A lower bound on the ¹D° energy of Hf⁶⁶⁺, starting from three moments of the distance between electrons

In Hf⁶⁶⁺, N = 6 electrons move around a fixed nucleus of charge Z = 72. In atomic units their nonrelativistic Hamiltonian is H = Σ h_i + Σ 1/r_ij, with h = −½∇² − Z/r and the second sum over the 15 pairs. We bound E, the lowest energy with total spin S = 0, orbital angular momentum L = 2 and odd parity, in the continuum and not just in a basis set. H conserves those and the z components of S and L, so we fix them all. States and levels of H always mean those of this sector. Working is shown rounded, but the final bounds have been verified in interval arithmetic from the exact integrals. Bounds on E are rounded outwards, and the windows between them come from the printed numbers. Some other working uses unrounded values, so its last digits may not match, and a number printed as zero may only be small.

Shells and pairs
The levels of h are −Z²/2n², which is −2592 for the K shell (1s) and −648 for the L shell (2s and 2p). Call everything orthogonal to them external, or X. There h ≥ −Z²/18 = −288.0. The lowest occupation of the shells is K²L⁴, with a one-electron energy of −(3/2)Z² = −7776. Its only ¹D° term comes from the configuration 1s² 2s 2p³.

The mean of any function of r₁₂ in a pair state is a combination of the direct and exchange radial integrals F^k and G^k of its k-th Legendre component. For Z = 1 these are:
integral | r₁₂ | 1/r₁₂ | 1/r₁₂²
F⁰(1s,1s) | 35/16 | 5/8 | 2/3
F⁰(1s,2s) | 1007/162 | 17/81 | 0.09007
G⁰(1s,2s) | −896/19683 | 16/729 | 512/10935
F⁰(1s,2p) | 2549/486 | 59/243 | 0.08833
G¹(1s,2p) | −896/2187 | 112/2187 | 256/3645
F⁰(2s,2s) | 2167/256 | 77/512 | 4/105
F⁰(2s,2p) | 2001/256 | 83/512 | 17/420
G¹(2s,2p) | −837/256 | 45/512 | 3/56
F⁰(2p,2p) | 1815/256 | 93/512 | 11/210
F²(2p,2p) | −165/256 | 45/512 | 2/21

They scale as 1/Z, Z and Z². Here are the pair states at Z = 72, with the mean number of pairs that the ¹D° term has in each.
pair | number | integrals | ⟨r₁₂⟩ | ⟨1/r₁₂⟩ | ⟨1/r₁₂²⟩
1s² ¹S | 1 | F⁰ | 0.03038 | 45.00 | 3456
1s2s ¹S | 1/2 | F⁰ + G⁰ | 0.08570 | 16.69 | 709.6
1s2s ³S | 3/2 | F⁰ − G⁰ | 0.08697 | 13.53 | 224.2
1s2p ¹P° | 3/2 | F⁰ + (1/3)G¹ | 0.07095 | 18.71 | 579.3
1s2p ³P° | 9/2 | F⁰ − (1/3)G¹ | 0.07474 | 16.25 | 336.5
2s² ¹S | 0 | F⁰ | 0.1176 | 10.83 | 197.5
2s2p ¹P° | 3/2 | F⁰ + (1/3)G¹ | 0.09342 | 13.78 | 302.4
2s2p ³P° | 3/2 | F⁰ − (1/3)G¹ | 0.1237 | 9.562 | 117.3
2p² ¹S | 0 | F⁰ + (2/5)F² | 0.09489 | 15.61 | 469.0
2p² ³P | 3/2 | F⁰ − (1/5)F² | 0.1003 | 11.81 | 172.8
2p² ¹D | 3/2 | F⁰ + (1/25)F² | 0.09811 | 13.33 | 291.3
The pairs 2s² ¹S and 2p² ¹S have the same symmetry. The element between them, −G¹(2s,2p)/√3, is 0.02622 for r₁₂ and −3.654 for 1/r₁₂.

The upper bound
Summed over the pairs, the repulsion is 45.00 + (1/2)·16.69 + (3/2)·13.53 + (3/2)·18.71 + (9/2)·16.25 + (3/2)·13.78 + (3/2)·9.562 + (3/2)·11.81 + (3/2)·13.33 = 247.6, so the hydrogenic state has the energy −7528.4. With Z − q in place of Z in its orbitals, it has −(3/2)(Z² − q²) + 3.439(Z − q). That is least at q = 1.15, and gives E ≤ −7530.3. Hydrogenic orbitals with the separate charges 71.6 for 1s, 70.3 for 2s and 69.4 for 2p, made orthogonal in order of n, give E ≤ −7531.7.

A first lower bound
Bazley's inequality says that 1/r₁₂ ≥ Π(Π r₁₂ Π)⁻¹Π for any projector Π on pair states. For each pair we may choose Π according to where the other electrons are, since that commutes with everything that acts on the pair. Take Π to project on the KK, KL or LL pair states, whichever makes the number of K electrons 2. The resulting Hamiltonian conserves the occupation of the shells. With two K electrons, each pair within the K and L shells keeps a repulsion of 1/⟨r₁₂⟩. The exception is 2s² ¹S with 2p² ¹S, whose 2 × 2 matrix has to be inverted. That gives them 9.064 and 11.23, with −2.504 between them. All other pairs keep nothing.

In K²L⁴ the repulsion kept is 32.91 + (1/2)·11.67 + (3/2)·11.50 + (3/2)·14.09 + (9/2)·13.38 + (3/2)·10.70 + (3/2)·8.084 + (3/2)·9.974 + (3/2)·10.19 = 195.8, which gives an energy of −7580.2. In K²L³X, the K and L electrons must have spin 1/2. Of such terms, 1s² 2s² 2p with 1s² 2p³ ²P° keeps the least repulsion, 32.91 + 11.67 + 3·11.50 + (1/2)·14.09 + (3/2)·13.38 + 9.064 + (1/2)·10.70 + (3/2)·8.084 = 132.7 in 1s² 2s² 2p, likewise 145.2 in 1s² 2p³, and −2.0 between them. The lower eigenvalue of that matrix is 132.4. In the same way, each other occupation that occurs in the sector has a floor under its energy.
occupation | one-electron energy ≥ | lowest term | repulsion kept | floor
K²L³X | −7416.0 | 1s² 2s² 2p with 1s² 2p³ ²P° | 132.4 | −7283.6
K²L²X² | −7056.0 | 1s² 2s² with 1s² 2p² ¹S | 87.6 | −6968.4
KL⁵ | −5832.0 | – | 0 | −5832.0
KL⁴X | −5472.0 | – | 0 | −5472.0
KL³X² | −5112.0 | – | 0 | −5112.0
L⁵X | −3528.0 | – | 0 | −3528.0
L⁴X² | −3168.0 | – | 0 | −3168.0
Of the remaining occupations that symmetry doesn't rule out, K²LX³ has the lowest floor, −6640.0.
Every floor is higher, so E ≥ −7580.3.

Spending the spare energy
The other occupations have energy to spare, and we can trade it for more repulsion in the lowest one. Write V = 1/r₁₂, W = Π(Π r₁₂ Π)⁻¹Π and Q = 1 − Π. Bazley's inequality loses Δ = ΠVΠ − W. For any operator Y, expanding (1 − r₁₂Y)†V(1 − r₁₂Y) ≥ 0 gives V ≥ Y + Y† − Y†r₁₂Y. With Y = (1 − τ)W + τVΠ, that is V ≥ ΠVΠ − (1 − τ)²Δ + τ(QVΠ + ΠVQ). The last term takes the pair out of Π, and we remove it by completing a square with any κ > 0:
V ≥ ΠVΠ − (1 − τ)²Δ − τ²σ²/κ − κQ, where σ² = ΠV²Π − (ΠVΠ)².
The best τ is Δκ/(Δκ + σ²), which recovers τΔ. In return, a pair that is outside Π now attracts with strength κ. We use this only where the other electrons' shells are those of K²L⁴ less a pair in Π, with its own κ and τ for KK, KL and LL pairs, and keep Bazley's inequality elsewhere.

For example, 1s2p ³P° has Δ = 16.25 − 1/0.07474 = 2.87 and σ² = 336.5 − 16.25² = 72.4. For small κ a class of pairs recovers about κΔ²/σ². Q can be divided as well. Let a pair with both electrons external pay κ′ in place of κ. If σ′² is the share of σ² that comes from such states, then σ²/κ becomes (σ² − σ′²)/κ + σ′²/κ′. Finding σ′² takes further exact integrals, beyond the three moments. Summed over the pairs:
pairs | Δ | σ² | σ′² | Δ²/σ²
KK | 12.1 | 1431 | 993 | 0.10
KL | 25.4 | 947 | 351 | 0.68
LL | 14.3 | 428 | 240 | 0.48

Each other occupation pays for every pair whose removal leaves the same shells as removing a pair from K²L⁴. Its spare energy, the height of its floor above −7580.2, has to cover both that payment and the gain in the bound.
occupation | spare energy | payment
K²L³X | 296.6 | 2κ_KL + 3κ_LL
K²L²X² | 611.8 | κ′_LL
KL⁵ | 1748 | 5κ_KK + 10κ_KL
KL⁴X | 2108 | κ_KK + 4κ_KL
KL³X² | 2468 | κ′_KL
L⁵X | 4052 | 5κ_KK
L⁴X² | 4412 | κ′_KK

The occupation with the least to spare for each payment is K²L³X. A unit of its spare energy buys at first 0.68/2 = 0.34 from KL pairs or 0.48/3 = 0.16 from LL pairs, if κ′ = κ. It pays nothing for KK pairs, so only the other occupations limit κ_KK. We optimize the prices in several forms, to two digits, and note which occupation has the least left over.
form | κ_KK | κ_KL | κ_LL | κ′_KK | κ′_KL | κ′_LL | least left over | gain
all equal | 53 | 53 | 53 | 53 | 53 | 53 | K²L³X | 27.8
only KK pairs | 340 | 0 | 0 | 340 | 0 | 0 | KL⁵ | 9.0
only KK and KL pairs | 140 | 100 | 0 | 140 | 100 | 0 | KL⁵ | 25.1
only KK and LL pairs | 340 | 0 | 92 | 340 | 0 | 92 | K²L³X | 19.8
κ′ = κ in each class | 200 | 69 | 42 | 200 | 69 | 42 | K²L³X | 32.4
all free | 190 | 73 | 37 | 4300 | 2400 | 570 | K²L³X | 39.5

The proof
KK pairs: σ²/κ is 438/190 + 993/4300 = 2.54, so take τ = 0.83 ≈ 12.1/(12.1 + 2.54). The loss is 0.17²·12.1 + 0.83²·2.54 = 2.10.
KL pairs: σ²/κ is 596/73 + 351/2400 = 8.31, so take τ = 0.75 ≈ 25.4/(25.4 + 8.31). The loss is 0.25²·25.4 + 0.75²·8.31 = 6.26.
LL pairs: σ²/κ is 188/37 + 240/570 = 5.49, so take τ = 0.72 ≈ 14.3/(14.3 + 5.49). The loss is 0.28²·14.3 + 0.72²·5.49 = 3.97.
So K²L⁴ keeps a repulsion of 247.6 − 12.4 = 235.2, for an energy of −7540.8. After paying, the lowest other floors are −7283.6 − 2·73 − 3·37 = −7540.6 for K²L³X, −6968.4 − 570 = −7538.4 for K²L²X² and −5832.0 − 5·190 − 10·73 = −7512.0 for KL⁵.

Result
−7540.8 ≤ E ≤ −7531.7. The window of 9.1 is 3.7% of the hydrogenic state's repulsion, where Bazley's inequality alone left 48.6. For comparison, we try the hydrogenic states of eight other terms, each at its best q. Two come out below our window, and the higher of those is 1s² 2s² 2p² with 1s² 2p⁴ ¹D. It has a repulsion of 3.280Z, so with q = 1.09 its energy is at most −7541.6. That proves that the lowest ¹D° state lies at least 0.8 above the lowest ¹D state.